11 + 7 unequal charges on the sphere S² with the Coulomb repulsion 1/r

18 classical particles lie on the unit sphere in ℝ³: 11 of kind A with charge q = 1 and 7 of kind B with charge q = 4. A pair at chord distance r has the energy qq′ times 1/r. Enclose the lowest total energy E₀.

Bounds are rounded outwards (lower ones down, upper ones up). Unless stated otherwise, gaps come from the printed bounds.

With t = x·y = 1 − r²/2, two unit charges have f(t) = 1/(2 − 2t)^(1/2). The zonal polynomials of S² are P₁ = t, P₂ = (3t² − 1)/2, P₃ = (5t³ − 3t)/2, P₄ = (35t⁴ − 30t² + 3)/8, … By the addition theorem, Σ_ij z_i z_j P_k(t_ij) ≥ 0 for any weights z.

First take z = q. Then any h = Σ c_k P_k ≤ f with c₁, c₂, … ≥ 0 gives E₀ ≥ [1521c₀ − 123h(1)]/2, as Σq = 39 and Σq² = 123. That is the Delsarte–Yudin problem for M = 507/41 ≈ 12.366 equal particles. If their low multipoles vanished, a particle's partners would have Σ t^j = M⟨t^j⟩ − 1, with the uniform average ⟨t^j⟩, that is −1, 3.122, −1, 1.4732, −1, 0.7666, … The best h of degree m touches f at the nodes t of their Gauss or Radau rule, with weights w, and proves 61.5 Σ w f. The table uses the unrounded t and w.
m | t (w) | f(t) | lower bound
1 | −0.088 (11.37) | 0.6779 | 473.8
2 | −1 (2.76), 0.205 (8.6) | 0.5000, 0.7929 | 504.4
3 | −0.637 (5.34), 0.398 (6.03) | 0.5526, 0.9114 | 519.3
4 | −1 (1.06), −0.436 (5.22), 0.459 (5.09) | 0.5000, 0.5901, 0.9612 | 522.72
5 | −0.950 (1.36), −0.405 (5.01), 0.464 (5) | 0.5064, 0.5966, 0.9654 | 522.90

A single h touches f at the same t for all pairs, whatever their charges. Instead give pairs of the kinds a and b their own h_ab = c_ab + Σ G_k[a, b] P_k ≤ f. If the matrices G_k are positive semidefinite, each multipole term T_k = ½ Σ_ij q_i q_j G_k[a_i, a_j] P_k(t_ij) is nonnegative, and E is a constant plus Σ_pairs qq′(f − h_ab) + Σ T_k. A certificate of degree 4, checked in interval arithmetic, is
h_AA = 0.85209 + 0.6329 P₁ + 0.4243 P₂ + 0.2702 P₃ + 0.1267 P₄
h_AB = 0.8422 + 0.5584 P₁ + 0.3222 P₂ + 0.1545 P₃ + 0.0484 P₄
h_BB = 0.81984 + 0.4927 P₁ + 0.2447 P₂ + 0.0904 P₃ + 0.0185 P₄
The G_k pass an exact positivity test, with determinants 1.9×10⁻⁵, 1.3×10⁻⁵, 0.00056, 1.4×10⁻⁶. The constant is qq′c_ab for each pair, less ½q² Σ_k G_k[a, a] for each particle:
E₀ ≥ 55 × 0.85209 + 308 × 0.8422 + 336 × 0.81984 − 5.5 × 1.4541 − 56 × 0.8463 = 526.33844.

Semidefinite programs give the best certificates. The middle columns are the dual optimum's nearest shell with at least 0.05 partners, as t (partners), and are uncertified.
degree | A around A | A around B | B around B | lower bound | seconds
1 | 0.029 (10) | −0.052 (11) | −0.14 (6) | 474.3 | 0.05
2 | 0.369 (8.49) | 0.255 (7.85) | 0.123 (4.74) | 505.5 | 0.09
4 | 0.711 (4.81) | 0.531 (4.21) | 0.308 (3.36) | 526.36 | 0.1
5 | 0.776 (3.12) | 0.561 (4.32) | 0.297 (3.24) | 528.15 | 0.2
7 | 0.797 (1.61) | 0.592 (4.82) | 0.302 (2.53) | 529.021 | 0.2
12 | 0.789 (1.28) | 0.605 (4.84) | 0.33 (1.93) | 529.326 | 0.4
20 | 0.788 (1.27) | 0.606 (4.85) | 0.33 (1.91) | 529.328 | 0.8

The best of 800 numerical descents (point group Cs) has its nearest pairs in these ranges (up to four in a row).
pairs | t (partners) | energy of all such pairs
A around A | 0.83 to 0.74 (2), 0.28 to 0.19 (2.18), 0.11 (0.36), −0.1 to −0.25 (2.36) | 45.877
A around B | 0.66 to 0.56 (4), 0.33 (0.29), 0.2 to 0.17 (0.43), 0.09 to 0.01 (0.86) | 248.170
B around B | 0.37 to 0.28 (2.29), −0.11 to −0.14 (1.43), −0.3 (0.57), −0.56 (0.57) | 235.611
So 529.328 ≤ E₀ ≤ 529.658. Relative to the correlation energy (the 169.3 saved over random positions), the gap is 4.0% with a single h of degree 5, and with matrices 33% at degree 1, 14% at 2, 1.9% at 4, 0.89% at 5, 0.38% at 7, 0.20% at 12 and 0.19% at 20.

From unrounded values, the last gap comes from f − h on AB pairs (28%), T₁ (14%), T₆ (11%), T₈ (10%) and other terms, each no larger (37% in all). In the degree-20 certificate, the top eigenvectors of G₁, G₂, …, times the charges, weight a B 3.36, 2.76, 2.05, 1.27, 0.46, −0.38, −1.1, −1.75 times as much as an A, against the charge ratio 4.